Raising a lower bound for paired electrons, a few operators at a time: two C–H σ bonds and one C–S σ bond of ethanethiol

Ethanethiol (C₂H₆S, SMILES CCS, with its heavy atoms numbered from the left). Bond lengths in Å: C2–S 1.83; C1–H5, C1–H6 1.09. We keep 6 electrons in 6 localized RHF/def2-SVP orbitals, and freeze the other 28. Filled in the mean field: 1 = σ(C2–S), 2 = σ(C1–H6), 3 = σ(C1–H5). Empty: 4 = σ*(C2–S), 5 = σ*(C1–H5), 6 = σ*(C1–H6).

We keep only the states in which every orbital is empty or holds a pair (seniority zero), so that each orbital is a pseudospin. Let b_p remove the pair from orbital p, and n_p = b_p†b_p. Operators on different orbitals commute, b_p b_p = 0 and b_p b_p† = 1 − n_p. Then H = Σ ε_p n_p + Σ_(p<q) [V_pq n_p n_q + K_pq (b_p†b_q + b_q†b_p)], where ε is the energy of a pair, V the repulsion of two pairs and K the exchange integral. It is defined by these rounded values, in millihartree, and any others are zero.
ε1 = −3706, ε2 = −4516, ε3 = −4426, ε4 = −2364, ε5 = −2804, ε6 = −2865
V12 = 916, V13 = 828, V14 = 1831, V15 = 850, V16 = 908, V23 = 1586, V24 = 898, V25 = 1630, V26 = 2222, V34 = 851, V35 = 2219, V36 = 1631, V45 = 867, V46 = 897, V56 = 1682
K13 = 2, K14 = 128, K15 = 2, K16 = 1, K23 = 16, K24 = 1, K25 = 20, K26 = 152, K34 = 4, K35 = 152, K36 = 20, K45 = 2, K46 = 1, K56 = 22

E₀ is the lowest energy of this H for 3 pairs. Leaving out states can only raise the energy, so a lower bound for this H is not one for the whole active space. ⟨H⟩ is linear in the moments, the expectation values of normal-ordered products. As H is real, we can take the state to be real, so that a product and its adjoint have the same moment. Minimizing ⟨H⟩ over all values of the moments that meet a chosen set of necessary conditions is a semidefinite program, and gives a lower bound (the moment or sum-of-squares hierarchy, or bootstrap).

The conditions that we impose are:
- Products of occupations have the moments of some probability distribution over determinants with 3 pairs. Any other moment has the box bounds ±0.5.
- The square O†O has ⟨O†O⟩ ≥ 0 for every real combination O of the operators in a chosen basis, so that their moment matrix ⟨A†B⟩ is positive semidefinite. The basis can hold products of b, b† and n on up to two orbitals. The matrix has a block for each change in the number of pairs: b (with nb), b† (with nb†), b†b (with 1, n and nn), bb and b†b†. A moment enters the program when it first appears in H or in a condition, so a larger basis can bring new unknowns. So we test a candidate on the known part of its matrix, leaving out the operators whose products with it are new moments.

This H is small enough to diagonalize, so we do that first. To make a trial state, we take the main kets of the exact lowest state, and optimize and round their amplitudes. This trial state, which we don't normalize, gives an upper bound. Its kets list the orbitals that hold a pair.
ψ = 500|1 2 3⟩ − 47|2 3 4⟩ − 45|1 2 5⟩ − 45|1 3 6⟩ − 4|1 3 5⟩ + 4|2 4 5⟩ − 4|1 2 6⟩ + 4|3 4 6⟩ + 4|1 5 6⟩
Its energy is U ≈ −9357.439, and its correlation energy, counted from its first ket, is 39. The orbitals hold 1.98, 1.98, 1.98, 0.02, 0.02 and 0.02 electrons. By the gap we mean U minus the lower bound, and by a gain or loss a rise or fall of the lower bound. We also use E₀ to judge our progress and decide when to stop.

We start with an empty basis. The bound is then −9841.

At each step we look for single operators or small groups that would rule out the current minimizer, and shortlist them, mainly by cheap estimates that use ψ. We try each candidate by solving again, and keep the one that raises the bound most per operator. Those that we show or work through are picked afterwards: the winner, and a sample that favours large gains and violations. Choices are made before rounding, and ties or very near ties are broken arbitrarily. Gains, losses and computed bounds follow from the rounded gaps, so a very small gain or loss shows as zero. Moments, matrix entries, weights and other diagnostics are each rounded from unrounded values, so they can disagree in the last digits, or show as zero when small. Numbers are computed in floating point unless they are called proved. Proved bounds are rounded outwards, and the windows between them come from the printed numbers, as do percentages. By the minimizer we mean the optimal moments, taken near their analytic centre if they aren't unique.

The dual solution is a certificate: it writes ⟨H⟩ as the bound plus nonnegative terms, such as weighted squares. A term's slack is its value in ψ, so the slacks add up to the gap and show where the bound, or ψ, falls short. In a tight certificate, an operator's square can therefore have a large weight only if the operator nearly annihilates ψ. A certificate's split into squares isn't unique, so squares that we quote in different places can come from different splits. In tables, O combines the new operators, and perhaps some already in the basis, so that its square has a negative average at the minimizer.

Step 1. The gap is 484. We try 13 candidates, and show 6.
Terms with most slack, taking at most one from each block: 304(0.5 + ⟨b2†b6⟩) has 125; 304(0.5 + ⟨b3†b5⟩) has 125.
The off-diagonal moments that lower the minimizer's energy most, relative to ψ, are ⟨b2†b6⟩ = −0.5 (−0.09 in ψ; coefficient 304 in ⟨H⟩, counting every term with this moment), ⟨b3†b5⟩ = −0.5 (−0.09 in ψ; coefficient 304 in ⟨H⟩) and ⟨b1†b4⟩ = −0.5 (−0.09 in ψ; coefficient 256 in ⟨H⟩).
add | O | ⟨O†O⟩ | in ψ | gain
n2, b2†b6 | b2†b6 + 0.4 n2 | −0.24 | 0.10 | 139
n3, b3†b5 | b3†b5 + 0.4 n3 | −0.24 | 0.10 | 139
b3, b5 | b5 + 0.4 b3 | −0.24 | 0.10 | 139
b3, b5, b6 | b5 + b6 + 0.6 b3 | −1.8 | 0.26 | 181
b4, b5, b6 | b4 + b5 + b6 | −3.0 | 0.03 | 25
b5†, n5b3† | n5b3† + 0.4 b5† | −0.24 | 0.10 | 139
We keep n2 and b2†b6. To see why b2†b6 and n2 go together, note that b2†b6|1 3 6⟩ = n2|1 2 3⟩. These kets have amplitudes −45 and 500 in ψ, so they cancel in b2†b6 + 0.09 n2. Its square averages to 0.000001 in ψ, against 0.0080 for b2†b6 alone. The new certificate has n2 in the square of b2†b6 + 0.09 n2, with weight 1702, and its cross terms with n2 supply all of the coefficient 304 of ⟨b2†b6⟩ in ⟨H⟩.

Step 2. The gap is 345. We try 12 candidates, and show 11.
(a) The minimizer has ⟨b5†b6⟩ = −0.5 (0.00 in ψ; coefficient 44 in ⟨H⟩), ⟨b3†b6⟩ = −0.5 (−0.01 in ψ; coefficient 40 in ⟨H⟩), ⟨b3†b5⟩ = −0.5 (−0.09 in ψ; coefficient 304 in ⟨H⟩), ⟨n3⟩ = 1, ⟨n5⟩ = 0 and ⟨n6⟩ = 0.01. For O = b5 + b6 + 0.6 b3,
⟨O†O⟩ = ⟨n5⟩ + ⟨n6⟩ + 0.36⟨n3⟩ + 2⟨b5†b6⟩ + 1.2⟨b3†b5⟩ + 1.2⟨b3†b6⟩ = 0.00 + 0.01 + 0.36 − 1.00 − 0.60 − 0.60 = −1.83, against 0.26 in ψ.
Adding b3, b5 and b6 would constrain ⟨b3†b5⟩, ⟨b5†b6⟩ and ⟨b3†b6⟩, whose box-bound terms have slack 125 + 22 + 20 = 167. They gain 177.
(b) The minimizer has ⟨n3n5⟩ = 0. For O = b3†b5 + 0.4 n3,
⟨O†O⟩ = [⟨n5⟩ − ⟨n3n5⟩] + 0.16⟨n3⟩ + 0.8⟨b3†b5⟩ = 0.00 + 0.16 − 0.40 = −0.24, against 0.10 in ψ.
Adding n3 and b3†b5 would bring in the new moments ⟨n2b3†b5⟩, ⟨n3b2†b6⟩ and ⟨b2†b5†b3b6⟩, and constrain ⟨b3†b5⟩, whose box-bound term has slack 125. They gain 138, though neither helps alone.
Gains from other candidates: b2†b3 → 13; b2†b5 → 20; b5†b3 and n5 → 138; b4, b5 and b6 → 25; b2†, b3† and b5† → 171; b5† and n5b3† → 138; n1b3† and n3b1† → 2; n3b5† and n5b3† → 138; n4b5† and n5b4† → 2.
We keep n3 and b3†b5. Note that b3†b5|1 2 5⟩ = n3|1 2 3⟩. These kets have amplitudes −45 and 500 in ψ, so they cancel in b3†b5 + 0.09 n3. Its square averages to 0.000001 in ψ, against 0.0080 for b3†b5 alone. The new certificate has n3 in the square of b3†b5 + 0.09 n3, with weight 1702, and its cross terms with n3 supply all of the coefficient 304 of ⟨b3†b5⟩ in ⟨H⟩.

Step 3. The gap is 206.7. We try 14 candidates, and show 9.
Terms with most slack: 256(0.5 + ⟨b1†b4⟩) has 104; 44(0.5 + ⟨b5†b6⟩) has 22.
Off the diagonal, the energy is lowered most by ⟨b1†b4⟩ = −0.5 (−0.09 in ψ; coefficient 256 in ⟨H⟩), ⟨b5†b6⟩ = −0.5 (0.00 in ψ; coefficient 44 in ⟨H⟩), ⟨b2†b5⟩ = −0.5 (−0.01 in ψ; coefficient 40 in ⟨H⟩) and ⟨b3†b6⟩ = −0.5 (−0.01 in ψ; coefficient 40 in ⟨H⟩).
The minimizer has ⟨b2†b5⟩ = −0.5 (−0.01 in ψ; coefficient 40 in ⟨H⟩), ⟨n2⟩ = 0.99, ⟨n5⟩ = 0.01 and ⟨n2n5⟩ = 0.01. For O = b2†b5 + 0.4 n2,
⟨O†O⟩ = [⟨n5⟩ − ⟨n2n5⟩] + 0.16⟨n2⟩ + 0.8⟨b2†b5⟩ = 0.00 + 0.16 − 0.40 = −0.24, against 0.15 in ψ.
Adding b2†b5 would bring in the new moments ⟨n2b5†b6⟩, ⟨n3b2†b5⟩ and ⟨n5b2†b3⟩, and constrain ⟨b5†b6⟩ and ⟨b2†b5⟩, whose box-bound terms have slack 22 + 20 = 42. It gains 16.8.
Other candidates:
add | O | ⟨O†O⟩ | in ψ | gain
n1, b1†b4 | b1†b4 + 0.4 n1 | −0.24 | 0.093 | 115.9
b2†b3 | b2†b3 + 0.8 n2 − 0.5 n3 | −0.70 | 0.11 | 15.7
b2†b4 | b2†b4 + 0.4 n2 | −0.24 | 0.16 | 1.0
b3†b2 | b3†b2 + 0.8 n3 − 0.5 n2 | −0.70 | 0.11 | 15.7
b3†b6 | b3†b6 + 0.4 n3 | −0.24 | 0.15 | 16.8
b1, b4 | b4 + 0.4 b1 | −0.24 | 0.093 | 115.9
b1†, b4† | b1† + 0.4 b4† | −0.24 | 0.093 | 115.9
n1b4†, n4b1† | n4b1† + 0.4 n1b4† | −0.24 | 0.093 | 115.9
We keep n1 and b1†b4. Note that b1†b4|2 3 4⟩ = n1|1 2 3⟩. These kets have amplitudes −47 and 500 in ψ, so they cancel in b1†b4 + 0.094 n1. Its square averages to 0.000002 in ψ, against 0.0087 for b1†b4 alone. The new certificate has n1 in the square of b1†b4 + 0.09 n1, with weight 1359, and its cross terms with n1 supply all of the coefficient 256 of ⟨b1†b4⟩ in ⟨H⟩.

Step 4. The gap is 90.8. We try 19 candidates, and show 7.
Terms with most slack: 44(0.5 + ⟨b5†b6⟩) has 22; 40(0.5 + ⟨b2†b5⟩) has 20; 40(0.5 + ⟨b3†b6⟩) has 20.
Off the diagonal, the energy is lowered most by ⟨b5†b6⟩ = −0.5 (0.00 in ψ; coefficient 44 in ⟨H⟩), ⟨b2†b5⟩ = −0.5 (−0.01 in ψ; coefficient 40 in ⟨H⟩), ⟨b3†b6⟩ = −0.5 (−0.01 in ψ; coefficient 40 in ⟨H⟩) and ⟨b2†b3⟩ = −0.5 (0.00 in ψ; coefficient 32 in ⟨H⟩).
The minimizer has ⟨b2†b4⟩ = −0.5 (0.00 in ψ; coefficient 2 in ⟨H⟩), ⟨n2⟩ = 0.99, ⟨n4⟩ = 0.01 and ⟨n2n4⟩ = 0.01. For O = b2†b4 + 0.4 n2,
⟨O†O⟩ = [⟨n4⟩ − ⟨n2n4⟩] + 0.16⟨n2⟩ + 0.8⟨b2†b4⟩ = 0.00 + 0.16 − 0.40 = −0.24, against 0.16 in ψ.
Adding b2†b4 would bring in 5 new moments, and constrain ⟨b2†b4⟩ and ⟨b4†b6⟩, whose box-bound terms have slack 1 + 1 = 2. It gains 0.9. The new minimizer satisfies this square mainly by moving ⟨b2†b4⟩ from −0.5 to −0.07.
Other candidates:
add | O | ⟨O†O⟩ | in ψ | gain
b1†b3 | b1†b3 + 0.8 n1 − 0.6 n3 | −0.76 | 0.056 | 2.0
b2†b3 | b2†b3 + 0.8 n2 − 0.5 n3 | −0.70 | 0.11 | 15.7
b2†b5 | b2†b5 + 0.4 n2 | −0.24 | 0.15 | 16.8
b3†b1 | b3†b1 + 0.8 n3 − 0.6 n1 | −0.76 | 0.056 | 2.0
b2, b5, b6 | b5 + 0.9 b6 + 0.4 b2 | −1.2 | 0.11 | 38.6
b2†, b3†, b6† | b3† + 0.9 b2† + 0.4 b6† | −1.2 | 0.11 | 32.5
We keep b2†b5. The new certificate has b2†b5 in the square of b2†b5 + 0.11 b2†b6 + 0.1 n2, with weight 191, and its cross terms with b2†b5 supply all of the coefficient 40 of ⟨b2†b5⟩ in ⟨H⟩.

Step 5. The gap is 74.0. We try 20 candidates, and show 9.
(a) The minimizer has ⟨b2†b3⟩ = −0.5 (0.00 in ψ; coefficient 32 in ⟨H⟩), ⟨n2⟩ = 0.99, ⟨n3⟩ = 0.99 and ⟨n2n3⟩ = 0.99. For O = b3†b2 + 0.8 n3 − 0.6 n2,
⟨O†O⟩ = [⟨n2⟩ − ⟨n2n3⟩] + 0.64⟨n3⟩ + 0.36⟨n2⟩ + 1.6⟨b2†b3⟩ − 0.96⟨n2n3⟩ = 0.00 + 0.63 + 0.36 − 0.80 − 0.95 = −0.76, against 0.058 in ψ.
Adding b3†b2 would bring in the new moments ⟨n1b2†b3⟩ and ⟨b1†b2†b3b4⟩, and constrain ⟨b2†b3⟩, whose box-bound term has slack 16. It gains 16.0.
(b) The minimizer has ⟨n2b5†b6⟩ = −0.5 (0.00 in ψ; coefficient 0 in ⟨H⟩), ⟨b3†b6⟩ = −0.5 (−0.01 in ψ; coefficient 40 in ⟨H⟩), ⟨n6⟩ = 0.01, ⟨n2n5⟩ = 0 and ⟨n2b3†b5⟩ = −0.09. For O = b6 + 0.9 n2b5 + 0.4 b3,
⟨O†O⟩ = ⟨n6⟩ + 0.81⟨n2n5⟩ + 0.16⟨n3⟩ + 1.8⟨n2b5†b6⟩ + 0.8⟨b3†b6⟩ + 0.72⟨n2b3†b5⟩ = 0.01 + 0.00 + 0.16 − 0.90 − 0.40 − 0.06 = −1.19, against 0.10 in ψ.
Adding b3, b6 and n2b5 would constrain ⟨n2b5†b6⟩ and ⟨b3†b6⟩, whose box-bound terms have slack 22 + 20 = 42. They gain 41.2.
(c) The minimizer has ⟨n3n6⟩ = 0. For O = b3†b6 + 0.4 n3,
⟨O†O⟩ = [⟨n6⟩ − ⟨n3n6⟩] + 0.16⟨n3⟩ + 0.8⟨b3†b6⟩ = 0.01 + 0.16 − 0.40 = −0.23, against 0.15 in ψ.
Adding b3†b6 would bring in 6 new moments, and constrain ⟨b3†b6⟩, whose box-bound term has slack 20. It gains 16.2.
Gains from other candidates: b2†b3 → 16.0; b2†b4 → 0.9; b5†b6 → 22.0; b4, b5 and b6 → 24.2; b3†, n3b2† and n3b6† → 35.1; b2b5 and b2b6 → 22.0.
We keep b5†b6. The new certificate has b5†b6 in the square of b3†b5 + 0.31 b5†b6 + 0.2 b2†b5 + 0.11 n2, with weight 625.

Step 6. The gap is 52.0. We try 21 candidates, and show 10.
(a) The minimizer has ⟨b2†b3⟩ = −0.5 (0.00 in ψ; coefficient 32 in ⟨H⟩), ⟨n2⟩ = 0.99, ⟨n3⟩ = 0.99 and ⟨n2n3⟩ = 0.99. For O = b2†b3 + 0.8 n2 − 0.6 n3,
⟨O†O⟩ = [⟨n3⟩ − ⟨n2n3⟩] + 0.64⟨n2⟩ + 0.36⟨n3⟩ + 1.6⟨b2†b3⟩ − 0.96⟨n2n3⟩ = 0.00 + 0.63 + 0.36 − 0.80 − 0.95 = −0.76, against 0.058 in ψ.
Adding b2†b3 would bring in 4 new moments, and constrain ⟨b3†b6⟩ and ⟨b2†b3⟩, whose box-bound terms have slack 20 + 16 = 36. It gains 16.0.
(b) For O = b3†b2 + 0.8 n3 − 0.6 n2,
⟨O†O⟩ = [⟨n2⟩ − ⟨n2n3⟩] + 0.64⟨n3⟩ + 0.36⟨n2⟩ + 1.6⟨b2†b3⟩ − 0.96⟨n2n3⟩ = 0.00 + 0.63 + 0.36 − 0.80 − 0.95 = −0.76, against 0.058 in ψ.
Adding b3†b2 would bring in the new moments ⟨n1b2†b3⟩ and ⟨b1†b2†b3b4⟩, and constrain ⟨b2†b3⟩, whose box-bound term has slack 16. It gains 18.6.
(c) The minimizer has ⟨b3†b6⟩ = −0.5 (−0.01 in ψ; coefficient 40 in ⟨H⟩), ⟨n6⟩ = 0.01 and ⟨n3n6⟩ = 0. For O = b3†b6 + 0.4 n3,
⟨O†O⟩ = [⟨n6⟩ − ⟨n3n6⟩] + 0.16⟨n3⟩ + 0.8⟨b3†b6⟩ = 0.01 + 0.16 − 0.40 = −0.23, against 0.15 in ψ.
Adding b3†b6 would bring in 6 new moments, and constrain ⟨b3†b6⟩, whose box-bound term has slack 20. It gains 16.2.
Gains from other candidates: b2†b4 → 0.9; b3†b4 → 3.3; b2, b3 and b6 → 21.7; b2†, b3† and n3b6† → 32.5; b3†, n3b2† and n3b6† → 34.4; n2b3† and n3b2† → 16.0; b2†b5† and b3†b5† → 16.3.
We keep b3†b2. The new certificate has b3†b2 in the square of b2†b5 − 0.79 b3†b2 + 0.78 b5†b6 − 0.03 n3 + …, with weight 805, and its cross terms with b3†b2 supply all of the coefficient 32 of ⟨b2†b3⟩ in ⟨H⟩.

Step 7. The gap is 33.4. We try 30 candidates, and show 11.
Terms with most slack: 40(0.5 + ⟨b3†b6⟩) has 20; 8.0(0.5 + ⟨b3†b4⟩) has 4.0.
(a) The minimizer has ⟨b3†b6⟩ = −0.5 (−0.01 in ψ; coefficient 40 in ⟨H⟩), ⟨n3⟩ = 0.99, ⟨n6⟩ = 0.01 and ⟨n3n6⟩ = 0.01. For O = b3†b6 + 0.4 n3,
⟨O†O⟩ = [⟨n6⟩ − ⟨n3n6⟩] + 0.16⟨n3⟩ + 0.8⟨b3†b6⟩ = 0.00 + 0.16 − 0.40 = −0.24, against 0.15 in ψ.
Adding b3†b6 would bring in 6 new moments, and constrain ⟨b3†b6⟩, whose box-bound term has slack 19.7. It gains 19.5.
(b) The minimizer has ⟨b1†b3⟩ = −0.5 (0.00 in ψ; coefficient 4 in ⟨H⟩), ⟨n1⟩ = 0.99 and ⟨n1n3⟩ = 0.99. For O = b1†b3 + 0.8 n1 − 0.6 n3,
⟨O†O⟩ = [⟨n3⟩ − ⟨n1n3⟩] + 0.64⟨n1⟩ + 0.36⟨n3⟩ + 1.6⟨b1†b3⟩ − 0.96⟨n1n3⟩ = 0.00 + 0.63 + 0.36 − 0.80 − 0.95 = −0.76, against 0.056 in ψ.
Adding b1†b3 would bring in 5 new moments, and constrain ⟨b3†b4⟩ and ⟨b1†b3⟩, whose box-bound terms have slack 4.0 + 2.0 = 6.0. It gains 2.0.
Gains from other candidates: b1†b5 → 1.7; b1†b6 → 0.9; b2†b4 → 0.9; b3†b1 → 2.0; b6†b3 and n6 → 16.7; b3 and b6 → 16.2; b1†, b3† and b6† → 19.0; n3b6† and n6b3† → 19.1; n4b5† and n5b4† → 2.0.
We keep b3†b6. The new certificate has b3†b6 in the square of b3†b6 + 0.14 b3†b2 + 0.03 n3 + …, with weight 790, and its cross terms with b3†b6 supply all of the coefficient 40 of ⟨b3†b6⟩ in ⟨H⟩.

Step 8. The gap is 13.93. We try 31 candidates, and show 8.
Terms with most slack: 8.0(0.5 + ⟨b3†b4⟩) has 4.0; 4.0(0.5 + ⟨b1†b3⟩) has 2.0.
(a) The minimizer has ⟨b1†b3⟩ = −0.5 (0.00 in ψ; coefficient 4 in ⟨H⟩), ⟨b3†b4⟩ = −0.5 (0.00 in ψ; coefficient 8 in ⟨H⟩), ⟨n3⟩ = 0.99, ⟨n1n3⟩ = 0.99, ⟨n3n4⟩ = 0.00 and ⟨n3b1†b4⟩ = −0.09. For O = b3† + 0.9 n3b1† + 0.4 n3b4†,
⟨O†O⟩ = [1 − ⟨n3⟩] + 0.81[⟨n3⟩ − ⟨n1n3⟩] + 0.16[⟨n3⟩ − ⟨n3n4⟩] + 1.8⟨b1†b3⟩ + 0.8⟨b3†b4⟩ + 0.72⟨n3b1†b4⟩ = 0.01 + 0.00 + 0.16 − 0.90 − 0.40 − 0.06 = −1.19, against 0.11 in ψ.
Adding b3†, n3b1† and n3b4† would constrain ⟨b3†b4⟩ and ⟨b1†b3⟩, whose box-bound terms have slack 4.0 + 2.0 = 6.0. They gain 5.35.
(b) The minimizer has ⟨b1†b5⟩ = −0.5 (0.00 in ψ; coefficient 4 in ⟨H⟩), ⟨n1⟩ = 0.99, ⟨n5⟩ = 0.01 and ⟨n1n5⟩ = 0.00. For O = b1†b5 + 0.4 n1,
⟨O†O⟩ = [⟨n5⟩ − ⟨n1n5⟩] + 0.16⟨n1⟩ + 0.8⟨b1†b5⟩ = 0.01 + 0.16 − 0.40 = −0.23, against 0.16 in ψ.
Adding b1†b5 would bring in 8 new moments, and constrain ⟨b1†b5⟩ and ⟨b4†b5⟩, whose box-bound terms have slack 2.0 + 2.0 = 4.0. It gains 1.67.
(c) The minimizer has ⟨n4⟩ = 0.01. For O = b3†b4 + 0.4 n3,
⟨O†O⟩ = [⟨n4⟩ − ⟨n3n4⟩] + 0.16⟨n3⟩ + 0.8⟨b3†b4⟩ = 0.01 + 0.16 − 0.40 = −0.23, against 0.16 in ψ.
Adding b3†b4 would bring in 9 new moments, and constrain ⟨b3†b4⟩, ⟨b4†b5⟩, ⟨b2†b4⟩ and ⟨b4†b6⟩, whose box-bound terms have slack 4.0 + 2.0 + 1.0 + 1.0 = 8.0. It gains 3.29.
Gains from other candidates: b1†b3 → 1.99; b3†b1 → 1.99; b3, b4 and b5 → 5.27; b3†, b4† and n3b1† → 5.34; n1b3† and n3b1† → 1.99.
We keep b3†b4.

Step 9. The gap is 10.64. We try 30 candidates, and show 10.
(a) The minimizer has ⟨n3b4†b5⟩ = −0.5 (0.00 in ψ; coefficient 0 in ⟨H⟩), ⟨n3⟩ = 0.99, ⟨n5⟩ = 0.01 and ⟨n4n5⟩ = 0.01. For O = b4†b5 + 0.4 n3,
⟨O†O⟩ = [⟨n5⟩ − ⟨n4n5⟩] + 0.16⟨n3⟩ + 0.8⟨n3b4†b5⟩ = 0.00 + 0.16 − 0.40 = −0.24, against 0.17 in ψ.
Adding b4†b5 would bring in 6 new moments, and constrain ⟨n3b4†b5⟩, whose box-bound term has slack 2.0. It gains 2.24.
(b) The minimizer has ⟨b1†b3⟩ = −0.5 (0.00 in ψ; coefficient 4 in ⟨H⟩), ⟨n1⟩ = 0.99 and ⟨n1n3⟩ = 0.99. For O = b3†b1 + 0.8 n3 − 0.6 n1,
⟨O†O⟩ = [⟨n1⟩ − ⟨n1n3⟩] + 0.64⟨n3⟩ + 0.36⟨n1⟩ + 1.6⟨b1†b3⟩ − 0.96⟨n1n3⟩ = 0.00 + 0.63 + 0.36 − 0.80 − 0.95 = −0.76, against 0.056 in ψ.
Adding b3†b1 would bring in 8 new moments, and constrain ⟨b1†b3⟩, ⟨b1†b5⟩ and ⟨b1†b6⟩, whose box-bound terms have slack 2.0 + 2.0 + 1.0 = 5.0. It gains 2.00.
Gains from other candidates: b1†b3 → 2.00; b1†b5 → 1.64; b5†b4 → 2.00; b4 and n3b5 → 2.00; n3b4 and n3b5 → 2.00; n1b3† and n3b1† → 2.00; b3b4 and b3b5 → 2.00; b1†b4† and b3†b4† → 2.04.
We keep b4†b5.

Step 10. The gap is 8.40. We try 30 candidates, and show 7.
Terms with most slack: 4.0(0.5 + ⟨b1†b3⟩) has 2.0; 4.0(0.5 + ⟨b1†b5⟩) has 2.0.
(a) The minimizer has ⟨b1†b3⟩ = −0.5 (0.00 in ψ; coefficient 4 in ⟨H⟩), ⟨n1⟩ = 0.99, ⟨n3⟩ = 0.99 and ⟨n1n3⟩ = 0.99. For O = b3†b1 + 0.8 n3 − 0.6 n1,
⟨O†O⟩ = [⟨n1⟩ − ⟨n1n3⟩] + 0.64⟨n3⟩ + 0.36⟨n1⟩ + 1.6⟨b1†b3⟩ − 0.96⟨n1n3⟩ = 0.00 + 0.63 + 0.36 − 0.80 − 0.95 = −0.76, against 0.056 in ψ.
Adding b3†b1 would bring in 9 new moments, and constrain ⟨b1†b3⟩, ⟨b1†b5⟩ and ⟨b1†b6⟩, whose box-bound terms have slack 2.0 + 2.0 + 1.0 = 5.0. It gains 1.99.
(b) For O = b1†b3 + 0.8 n1 − 0.6 n3,
⟨O†O⟩ = [⟨n3⟩ − ⟨n1n3⟩] + 0.64⟨n1⟩ + 0.36⟨n3⟩ + 1.6⟨b1†b3⟩ − 0.96⟨n1n3⟩ = 0.00 + 0.63 + 0.36 − 0.80 − 0.95 = −0.76, against 0.056 in ψ.
Adding b1†b3 would bring in 4 new moments, and constrain ⟨b1†b3⟩, whose box-bound term has slack 2.0. It gains 2.36.
(c) The minimizer has ⟨n4⟩ = 0.01, ⟨n1n4⟩ = 0, ⟨n3n4⟩ = 0.00 and ⟨n4b1†b3⟩ = 0.01. For O = b1†b4† + b3†b4†,
⟨O†O⟩ = [1 − ⟨n1⟩ − ⟨n4⟩ + ⟨n1n4⟩] + [1 − ⟨n3⟩ − ⟨n4⟩ + ⟨n3n4⟩] + 2[⟨b1†b3⟩ − ⟨n4b1†b3⟩] = 0.00 + 0.00 − 1.02 = −1.02, against 0.01 in ψ.
Adding b1†b4† and b3†b4† would constrain ⟨b1†b3⟩, whose box-bound term has slack 2.0. They gain 2.03.
Gains from other candidates: b4†b6 → 0.99; b1†, n1b3† and n1b5† → 3.93; n1b3† and n3b1† → 1.99; b3b4 and b3b6 → 0.99.
We keep b1†b3. The new certificate has b1†b3 in the square of b4†b5 − 0.97 b1†b3 + 0.17 b3†b4 − 0.023 n1 + …, with weight 89, and its cross terms with b1†b3 supply all of the coefficient 4 of ⟨b1†b3⟩ in ⟨H⟩.

Step 11. The gap is 6.04. We try 30 candidates, and show 10.
Terms with most slack: 4.0(0.5 + ⟨b1†b5⟩) has 2.0; 2.0(0.5 + ⟨b1†b6⟩) has 1.0; 2.0(0.5 + ⟨n3b4†b6⟩) has 1.0.
(a) The minimizer has ⟨b1†b5⟩ = −0.5 (0.00 in ψ; coefficient 4 in ⟨H⟩), ⟨b1†b6⟩ = −0.5 (0.00 in ψ; coefficient 2 in ⟨H⟩), ⟨n1⟩ = 0.99, ⟨n5⟩ = 0.01, ⟨n6⟩ = 0.01, ⟨n1n5⟩ = 0.01, ⟨n1n6⟩ = 0.01, ⟨b5†b6⟩ = 0.00 and ⟨n1b5†b6⟩ = −0.01. For O = b1†b5 + b1†b6 + 0.7 n1,
⟨O†O⟩ = [⟨n5⟩ − ⟨n1n5⟩] + [⟨n6⟩ − ⟨n1n6⟩] + 0.49⟨n1⟩ + 2[⟨b5†b6⟩ − ⟨n1b5†b6⟩] + 1.4⟨b1†b5⟩ + 1.4⟨b1†b6⟩ = 0.00 + 0.00 + 0.49 + 0.02 − 0.70 − 0.70 = −0.89, against 0.49 in ψ.
Adding b1†b5 and b1†b6 would bring in 19 new moments, and constrain ⟨b1†b5⟩ and ⟨b1†b6⟩, whose box-bound terms have slack 2.0 + 1.0 = 3.0. They gain 3.00, and separately they gain 2.08 and 0.88.
(b) The minimizer has ⟨n3b4†b6⟩ = −0.5 (0.00 in ψ; coefficient 0 in ⟨H⟩), ⟨n3n4⟩ = 0.01 and ⟨n3n6⟩ = 0.01. For O = b3b4 + b3b6,
⟨O†O⟩ = ⟨n3n4⟩ + ⟨n3n6⟩ + 2⟨n3b4†b6⟩ = 0.01 + 0.01 − 1.00 = −0.98, against 0.02 in ψ.
Adding b3b4 and b3b6 would constrain ⟨n3b4†b6⟩, whose box-bound term has slack 1.0. They gain 0.98.
(c) For O = b1†b5 + 0.4 n1,
⟨O†O⟩ = [⟨n5⟩ − ⟨n1n5⟩] + 0.16⟨n1⟩ + 0.8⟨b1†b5⟩ = 0.00 + 0.16 − 0.40 = −0.24, against 0.16 in ψ.
Adding b1†b5 would bring in 8 new moments, and constrain ⟨b1†b5⟩, whose box-bound term has slack 2.0. It gains 2.08.
Gains from other candidates: b1†b6 → 0.88; b2†b4 → 0.88; b4†b6 → 0.99; b6†b4 → 0.98; b6†b4 and n3n6 → 1.18; b4 and n3b6 → 0.98; n3b4 and n3b6 → 0.98.
We keep b1†b5.

Step 12. The gap is 3.96. We try 31 candidates, and show 10.
Terms with most slack: 2.0(0.5 + ⟨b1†b6⟩) has 1.0; 2.0(0.5 + ⟨n3b2†b4⟩) has 1.0.
(a) The minimizer has ⟨n3b4†b6⟩ = −0.5 (0.00 in ψ; coefficient 0 in ⟨H⟩), ⟨n3⟩ = 0.99, ⟨n6⟩ = 0.01 and ⟨n4n6⟩ = 0.00. For O = b4†b6 + 0.4 n3,
⟨O†O⟩ = [⟨n6⟩ − ⟨n4n6⟩] + 0.16⟨n3⟩ + 0.8⟨n3b4†b6⟩ = 0.01 + 0.16 − 0.40 = −0.23, against 0.17 in ψ.
Adding b4†b6 would bring in 7 new moments, and constrain ⟨n3b4†b6⟩, whose box-bound term has slack 1.00. It gains 0.98.
(b) The minimizer has ⟨n3n4⟩ = 0.01 and ⟨n3n6⟩ = 0.01. For O = n3b4 + n3b6,
⟨O†O⟩ = ⟨n3n4⟩ + ⟨n3n6⟩ + 2⟨n3b4†b6⟩ = 0.01 + 0.01 − 1.00 = −0.98, against 0.02 in ψ.
Adding n3b4 and n3b6 would constrain ⟨n3b4†b6⟩, whose box-bound term has slack 1.00. They gain 0.98.
(c) For O = b3b4 + b3b6,
⟨O†O⟩ = ⟨n3n4⟩ + ⟨n3n6⟩ + 2⟨n3b4†b6⟩ = 0.01 + 0.01 − 1.00 = −0.98, against 0.02 in ψ.
Adding b3b4 and b3b6 would constrain ⟨n3b4†b6⟩, whose box-bound term has slack 1.00. They gain 0.98.
Gains from other candidates: b1†b6 → 0.92; b2†b4 → 0.91; b4†b2 → 0.84; b6†b4 → 0.98; b6†b4 and n3n6 → 1.14; b1, b6 and n3b4 → 1.84; b6 and n3b4 → 0.98.
We keep b4†b6.

Step 13. The gap is 2.976. We try 31 candidates, and show 7.
Off the diagonal, the energy is lowered most by ⟨b1†b6⟩ = −0.5 (0.00 in ψ; coefficient 2 in ⟨H⟩), ⟨b2†b4⟩ = −0.50 (0.00 in ψ; coefficient 2 in ⟨H⟩) and ⟨b3†b6⟩ = −0.025 (−0.008 in ψ; coefficient 40 in ⟨H⟩).
add | O | ⟨O†O⟩ | in ψ | gain
b1†b6 | b1†b6 + 0.4 n1 | −0.24 | 0.16 | 0.951
b2†b4 | b2†b4 + 0.4 n3 | −0.24 | 0.16 | 0.935
b4†b2 | n3 − 0.9 n2 + 0.5 b4†b2 | −0.23 | 0.27 | 0.837
b4†b2, n4 | n4 + 0.4 b4†b2 | −0.23 | 0.17 | 1.113
n3b2, n3b4 | n3b4 + 0.4 n3b2 | −0.23 | 0.17 | 0.816
n4b2†, n3b4† | n4b2† + 0.4 n3b4† | −0.24 | 0.16 | 0.917
b2b3, b3b4 | b3b4 + 0.4 b2b3 | −0.23 | 0.17 | 0.816
We keep b1†b6.

Step 14. The gap is 2.025. We try 30 candidates, and show 6.
Off the diagonal, the energy is lowered most by ⟨b2†b4⟩ = −0.5 (0.00 in ψ; coefficient 2 in ⟨H⟩), ⟨b3†b6⟩ = −0.025 (−0.008 in ψ; coefficient 40 in ⟨H⟩), ⟨b2†b5⟩ = −0.021 (−0.008 in ψ; coefficient 40 in ⟨H⟩) and ⟨b2†b6⟩ = −0.0901 (−0.0892 in ψ; coefficient 304 in ⟨H⟩).
add | O | ⟨O†O⟩ | in ψ | gain
b2†b4 | b2†b4 + 0.4 n2 | −0.24 | 0.16 | 0.891
b4†b2 | n3 − 0.9 n2 + 0.5 b4†b2 | −0.23 | 0.27 | 0.817
b4†b2, n4, n3n4 | n4 + n3n4 + 0.7 b4†b2 | −0.88 | 0.52 | 1.194
b2, b4 | b4 + 0.4 b2 | −0.23 | 0.17 | 0.813
n2b4†, n4b2† | n4b2† + 0.4 n2b4† | −0.24 | 0.16 | 0.875
b2†b6†, b4†b6† | b2†b6† + 0.4 b4†b6† | −0.24 | 0.16 | 0.998
We keep b2†b4. The new certificate has b2†b4 in the square of b2†b4 − 0.85 b3†b2 + 0.82 b5†b6 + 0.37 b2†b6 + …, with weight 10.

Step 15. The gap is 1.134. We try 32 candidates, and show 7.
Terms with most slack: the square of b2†b5 + 0.99 b5†b6 − 0.88 b3†b2 + 0.78 b3†b6 + … with weight 375 has 0.64.
Off the diagonal, the energy is lowered most by ⟨b3†b6⟩ = −0.025 (−0.008 in ψ; coefficient 40 in ⟨H⟩), ⟨b2†b5⟩ = −0.022 (−0.008 in ψ; coefficient 40 in ⟨H⟩) and ⟨b2†b6⟩ = −0.0902 (−0.0892 in ψ; coefficient 304 in ⟨H⟩).
add | O | ⟨O†O⟩ | in ψ | gain
1 | b4†b6 + 0.4 n1 + 0.4 n2 − 0.8 | −0.0014 | 0.011 | 0.320
b1†b2 | b1†b2 − b4†b6 | −0.0082 | 0.00008 | 0.375
n4 | b5†b6 − 0.8 b3†b2 + 0.8 n4 − 0.8 b4†b6 | −0.0063 | 0.011 | 0.060
n2n5 | b5†b6 − 0.8 b3†b2 + 0.7 n2n5 − 0.3 n1 + 0.3 n3 | −0.0035 | 0.0031 | 0.048
n3n5 | n3n5 + 0.7 b5†b6 − 0.6 b3†b2 | −0.0082 | 0.00034 | 0.594
n3b2, n3b6 | n3b6 + 0.09 n3b2 | −0.00039 | <0.000001 | 0.201
b2†b6†, b3†b6†, b5†b6† | b2†b6† + b3†b6† + 0.1 b5†b6† | −0.011 | <0.0001 | 0.592
We keep n3n5.

Step 16. The gap is 0.540. We try 31 candidates, and show 6.
Terms with most slack: the square of b3†b6 + 0.83 b3†b2 − 0.65 b5†b6 + 0.65 b3†b5 + … with weight 214 has 0.23.
Off the diagonal, the energy is lowered most by ⟨b3†b6⟩ = −0.017 (−0.008 in ψ; coefficient 40 in ⟨H⟩), ⟨b1†b6⟩ = −0.07 (0.00 in ψ; coefficient 2 in ⟨H⟩) and ⟨b2†b4⟩ = −0.07 (0.00 in ψ; coefficient 2 in ⟨H⟩).
add | O | ⟨O†O⟩ | in ψ | gain
b1†b2 | b1†b2 − b4†b6 | −0.0090 | 0.00008 | 0.271
b1†b2, n6, n1n4 | n1n4 − 0.9 b1†b2 + 0.4 n6 | −0.011 | 0.0083 | 0.457
b1†b2, n1n4, n1n6 | b1†b2 − n1n4 − 0.6 n1n6 | −0.014 | 0.012 | 0.348
b6†b1, b6†b4 | b6†b4 + 0.1 b6†b1 | −0.0046 | 0.00004 | 0.195
n1b2, n1b6 | n1b6 + 0.1 n1b2 | −0.0044 | 0.00016 | 0.155
b1†b6†, b2†b4† | b1†b6† − b2†b4† | −0.0091 | 0.00008 | 0.159
We keep b1†b2.

Steps 17 and 18, showing only what we keep:
step | gap | add | O | ⟨O†O⟩ | in ψ | gain
17 | 0.269 | n6 | b3†b2 − b5†b6 − 0.3 n6 + 0.2 n1 − 0.2 n2 | −0.00048 | 0.00042 | 0.116
18 | 0.153 | n5 | b4†b5 − 0.9 b1†b3 + 0.7 n5 − 0.7 n6 − 0.6 n2 + 0.6 n3 | −0.00082 | 0.00046 | 0.081

With 21 operators added, the bound is −9357.511 and the gap is 0.072. We stop here, because little is left to gain in this way.

Gains from completing one block: b†b → 0.053; b → 0.053; b† → 0.053; bb → 0.052; b†b† → 0.053.
Putting every allowed operator into the basis would leave a gap of 0.019.

To see which of the first 17 choices still matter, we take each out of the final basis in turn:
operators | gain when added | loss if removed now
n2, b2†b6 | 139 | 139.1
n3, b3†b5 | 138 | 138.6
n1, b1†b4 | 115.9 | 120.9
b2†b5 | 16.8 | 19.95
b5†b6 | 22.0 | 23.40
b3†b2 | 18.6 | 17.79
b3†b6 | 19.5 | 19.90
b3†b4 | 3.29 | 3.99
b4†b5 | 2.24 | 2.727
b1†b3 | 2.36 | 2.096
b1†b5 | 2.08 | 2.016
b4†b6 | 0.98 | 1.233
b1†b6 | 0.951 | 1.011
b2†b4 | 0.891 | 1.020
n3n5 | 0.594 | 0.226
b1†b2 | 0.271 | 0.199
n6 | 0.116 | 0.138

The sum-of-squares certificate for the conditions that we chose, rounded to rational numbers and verified in exact arithmetic, proves E₀ ≥ −9357.511. These are some of its main squares:
weight | operator | slack
1115 | b1†b4 + 0.12 b3†b5 + 0.11 n1 + 0.11 b2†b6 + … | 0.008
1035 | b2†b6 + 0.48 b3†b5 + 0.35 b3†b2 − 0.34 b5†b6 + … | 0.005
786 | b3†b5 − 0.63 b3†b2 + 0.59 b5†b6 + 0.26 n3n5 + … | 0.015
666 | b2†b5 − 0.54 n5 + 0.53 n6 + 0.52 n2 + … | 0.011
359 | n3n5 + 0.4 b4†b5 − 0.36 b1†b3 + 0.22 b1†b5 + … | 0.003
356 | b3†b6 + 0.06 b5†b6 − 0.03 b3†b4 + 0.03 b3†b2 + … | 0.001

With the trial state, we have proved −9357.511 ≤ E₀ ≤ −9357.438, a window of 0.073, or 0.19% of ψ's correlation energy. Our earlier diagonalization gave E₀ ≈ −9357.458, so the lower bound is off by 0.053 and the upper by 0.020.